Zero-point energy of ²³Na¹²C from local energies

The ⁴Σ⁻ state of ²³Na¹²C, not rotating and with electron spin ignored, is modelled in cm⁻¹ on the whole line by

H = −2.587 d²/dx² + V, V = 18900y² − 3500y³ + 3000y⁴, y = 1 − e⁻ˣ < 1.

Here x = 1.1(r − 2.221) for a bond length r in Å, and the reduced mass 7.8845 u gives the kinetic coefficient K = 2.587. V was fitted to CCSD(T)/def2-TZVPP energies from 1.90 to 2.88 Å (rms error 4 cm⁻¹ about its unrounded minimum) and made to keep a single well outside that range; the rounded numbers define H.

Enclose the lowest eigenvalue E₀, and test the spectroscopic formulas for ²³Na¹²C against it. All claims are about this model, not about experiment.

Bounds, including any figure marked "at least", are rounded outwards (lower ones down, upper ones up). Slacks and percentages come from the printed numbers.

Expanding, V = 18900(x² − 1.185x³ + 1.02x⁴ + …). Perturbation theory then gives levels Y₀₀ + ωₑ(v + ½) − ωₑxₑ(v + ½)², with ωₑ = 2√(2.587·18900) = 442.24111, ωₑxₑ = 2.85600 and Dunham's constant Y₀₀ = 0.19447.

A Morse curve D(y − η)² has levels (2v + 1)√(KD)(1 − η) − K(v + ½)². With D = 17879 and η = 0, V minus that curve is about 1021y² − 3500y³ + 3000y⁴, which is at least 0 (lowest at y = 0.000). So

E₀ ≥ √(2.587·17879) − 2.587/4 ≥ 214.41.

For A = d/dx + W(y), H = K A†A + U with U = V − KW² + K(1 − y)dW/dy, so E₀ ≥ min U. A linear W repeats the Morse comparison. A term wy² in W would cancel the −3500y³ at w ≈ −7.90, and keeps U bounded below for |w| < √(3000/2.587) = 34.1. Take

W = −0.5921 + 85.58y − 7.86y²,
U ≈ 220.489 + 0.1134y − 30.44y² − 19.66y³ + 2840y⁴.

U has minima 220.406 at y = −0.072 and 220.407 at y = 0.075, so E₀ ≥ 220.40. That removes 97% of the Morse bound's slack. It is still 0.20 under the best upper bound below, 220.5988046. In an uncertified grid solution the discarded K⟨A†A⟩ accounts for 0.00048 cm⁻¹, and the rest is the mean of U above the bound.

From above, take φ = exp(−85.06x − 85.7e⁻ˣ). Integrating by parts, 171.4⟨yⁿ⁺¹⟩ = (1.28 − n)⟨yⁿ⟩ + n⟨yⁿ⁻¹⟩, so ⟨y⟩ = 0.007468, ⟨y²⟩ = 0.005846505, ⟨y³⟩ = 6.258×10⁻⁵ and ⟨y⁴⟩ = 0.0001017. The kinetic energy is 2.587·85.06/2, and

E₀ ≤ ⟨H⟩ ≈ 110.0251 + 110.4990 − 0.2190 + 0.3051, at most 220.611.

The local energy Hφ/φ ≈ 220.646 + 62.08y − 100.2y² − 3500y³ + 3000y⁴ has variance σ² = 15.960. Also V ≥ 17900(y − 0.0006)² − 1, which puts E₁ above 638.3. Temple's inequality, E₀ ≥ ⟨H⟩ − σ²/(E₁ − ⟨H⟩), then lowers ⟨H⟩ by 15.960/(638.3 − 220.611) ≈ 0.0382, to E₀ ≥ 220.571.

Now multiply φ by a polynomial F(y). Any positive ψ gives Barta's bound E₀ ≥ min Hψ/ψ, which is the factorization with W = −ψ′/ψ; a linear program chooses F for it. Temple's bound uses the F of lowest energy (Ritz's). Each slack is the distance below 220.5988046, relative to the anharmonic shift |E₀ − ωₑ/2| = 0.522.

degree ≤ | Barta | slack | Temple | slack | Ritz (upper) | time
0 | −388.63 | 117000% | 220.571 | 5.3% | 220.611 | 200 ms
2 | −330.86 | 106000% | 220.573 | 4.9% | 220.610 | 400 ms
4 | −323.89 | 104000% | 220.5987976 | 0.0013% | 220.5988057 | 500 ms
6 | none better | – | 220.5988044 | 3.8×10⁻⁵% | 220.5988046 | 700 ms
8 | none better | – | 220.5988045 | 1.9×10⁻⁵% | 220.5988046 | 1.4 s

As x → ∞ (y → 1) the local energy tends to V(1) − Kp² = 18400 − 2.587·85.06² = −317.4717132 for every F that is positive at y = 1, because φ decays faster than the true state. No Barta bound of this form can pass that value.

No Barta bound in the table passes Temple's for φ alone. For ²³Na¹²C the best enclosure is 220.5988045 ≤ E₀ ≤ 220.5988046 cm⁻¹. Hence ωₑ/2 = 221.121 is too high by at least 0.52, ωₑ/2 − ωₑxₑ/4 = 220.407 is too low by at least 0.19 and ωₑ/2 − ωₑxₑ/4 + Y₀₀ = 220.60103 is too high by at least 0.0022.

Gaps and ratios use the printed bounds unless stated. Intermediate decimals and uncertified values are each rounded from full precision, but the tested formulas use the printed constants. The final lower bound is the table's at degree 8, and the worked certificates are lower rungs.